A wire with two sharp bends

A hard-walled strip of width 1 has mitred corners. Its centre line comes from infinity, turns 105° left at A, runs 2.5, turns 90° right at B, and goes on for ever. Bound the eigenvalues λₙ of −∇² below the continuum's edge π².

Bounds are rounded outwards (lower ones down, upper ones up). Gaps and binding energies come from the printed numbers.

Let the two leads start 1/4 beyond the first and last inner corners. Cut each lead off. A hard wall at the cut raises the levels. A Robin wall with the coefficient κ = √(t − ε), where t is that lead's threshold, can only lower any level that lies below the energy ε. With ε at the edge, finite elements (Lehmann–Goerisch from below, Ritz from above) bracket the count:

lead kept, in widths | Robin levels ≥ | hard levels ≤ | count | time
0 | 8.127, 8.862, 12.95 | 9.410, 10.84 | 1 to 2 | 0.5 s
1/2 | 8.432, 9.123, 11.90 | 8.801, 9.808, 13.62 | 2 | 0.6 s
3/2 | 8.568, 9.285, 10.60 | 8.609, 9.417, 12.05 | 2 | 0.2 s

Putting ε at each level gives the lower bounds below, and trial tails that decay at the rate κ give the upper ones. Binding is the edge minus the upper bound.

n | κ | lower | upper | binding/edge | gap/binding
1 | 1.131 | 8.5840 | 8.5891 | 13.0% | 0.40%
2 | 0.7263 | 9.34068 | 9.34160 | 5.35% | 0.17%

So exactly two levels lie below the edge. By the same method, a lone bend has its lowest level in [9.1690, 9.1702] at 90° and [8.6429, 8.6454] at 105°. So by the upper bounds λ₁ binds 1.05 times as strongly as the sharpest bend alone. The table gives the trial probabilities (uncertified).

n | AB | both ends
1 | 52.3% | 47.7%
2 | 35.6% | 64.4%